Two unequal rooms joined by three doors

The hard box 0 < x < 9, 0 < y < 9 has a thin hard wall at x = 5, open for 0 < y < 1, 4 < y < 5 and 6 < y < 8. Bound the lowest levels of the continuum −∇².

Bounds, including those on the lowest level's shift, are rounded outwards (lower ones down, upper ones up). Gaps, percentages and the shift come from the printed numbers.

Without the wall, the first levels are 2π²/81 = 0.2437 and 5π²/81 = 0.6092. With the doors shut, the first is 106π²/2025 = 0.516631. At energy E, the mode sin qy with q = mπ/9 has κ = √(q² − E), and with unit value at the wall and zero at both ends, its slope drops there by D = κ(coth 5κ + coth 4κ).

Weinstein's method lowers the levels by relaxing ψ = 0 on the wall to the single condition ∫gψ dy = 0. Take g = 1 on (1, 1.25), 3 on (1.25, 3.75), 11 on (3.75, 4), 11 on (5, 5.25), 6 on (5.25, 5.75), 12 on (5.75, 6), 7 on (8, 8.25) and 1 on (8.25, 9), so that G = ∫g sin qy dy = [cos(q) + 2 cos(5q/4) + 8 cos(15q/4) − 11 cos(4q) + 11 cos(5q) − 5 cos(21q/4) + 6 cos(23q/4) − 12 cos(6q) + 7 cos(8q) − 6 cos(33q/4) − cos(9q)]/q. At E = 0.488:

m | κ | D | G | G²/D ≤
1 | 0.605106i | −5.878 | 17.128 | −49.90
2 | 0.02474i | 0.4482 | 1.093 | 2.67
3 | 0.7801 | 1.564 | −1.563 | 1.57
4 | 1.209 | 2.418 | 2.507 | 2.60
5 | 1.5994 | 3.199 | −0.437 | 0.06
6 | 1.9745 | 3.949 | −6.463 | 10.58
7 | 2.3415 | 4.683 | 6.831 | 9.97
8 | 2.7037 | 5.407 | −3.056 | 1.73
9 | 3.063 | 6.126 | −6.118 | 6.12
10 | 3.420 | 6.840 | 1.9036 | 0.53

The later terms add at most 13.87, for a total of at most −0.2. A negative total means that the constraint removes the one level below E, so λ₁ ≥ 0.488. From above, let ψ solve −∇²ψ = Eψ in each room. Across the doors it is piecewise linear, with 0 at the ends and 1 at 0.5, 5 at 4.5, 6 at 6.5, 6 at 7 and 5 at 7.5. Its transform is F = [4 sin(q/2) − 2 sin(q) − 10 sin(4q) + 20 sin(9q/2) − 10 sin(5q) − 12 sin(6q) + 12 sin(13q/2) + 2 sin(7q) + 8 sin(15q/2) − 10 sin(8q)]/q². At E = 0.498:

m | κ | D | F | F²D ≤
1 | 0.613313i | −8.905 | 8.043 | −576.0
2 | 0.1030i | 0.4177 | −7.823 | 25.6
3 | 0.7737 | 1.551 | 4.250 | 28.1
4 | 1.205 | 2.410 | −1.770 | 7.6
5 | 1.5963 | 3.193 | 0.270 | 0.3
6 | 1.972 | 3.944 | 5.133 | 104.0
7 | 2.3393 | 4.679 | −5.956 | 166.0
8 | 2.702 | 5.404 | 2.253 | 27.5
9 | 3.0613 | 6.123 | 2.837 | 49.3
10 | 3.4186 | 6.837 | −0.924 | 5.9

The later terms add at most 135.0, for a total of at most −26.7. This has the sign of ∫|∇ψ|² − Eψ², so λ₁ ≤ 0.498. With several functions of each kind the sums become matrices, whose negative eigenvalues count the levels. The first row below starts afresh, with a constant g on each piece of wall and a single hat function in each door, and later rows subdivide these, most finely near the wall's tips.

functions g, ψ | λ₁ | λ₂ | λ₃ | λ₄ | λ₁'s gap/shift | time
3, 3 | 0.478 to 0.500 | 0.678 to 0.709 | 0.839 to 0.860 | 1.035 to 1.063 | 88% | 0.2 s
13, 10 | 0.4892 to 0.4943 | 0.6918 to 0.6987 | 0.8483 to 0.8524 | 1.046 to 1.053 | 20% | 0.3 s
26, 21 | 0.4910 to 0.4923 | 0.6942 to 0.6960 | 0.8498 to 0.8510 | 1.048 to 1.051 | 5.2% | 0.3 s
55, 48 | 0.49156 to 0.49168 | 0.6950 to 0.6952 | 0.8503 to 0.8505 | 1.049 to 1.050 | 0.48% | 0.8 s

The shift of λ₁ from the shut room is 0.02495 to 0.02508, and the table divides by the first. That is 9.1% of what removing the wall would give, with 44% of it open.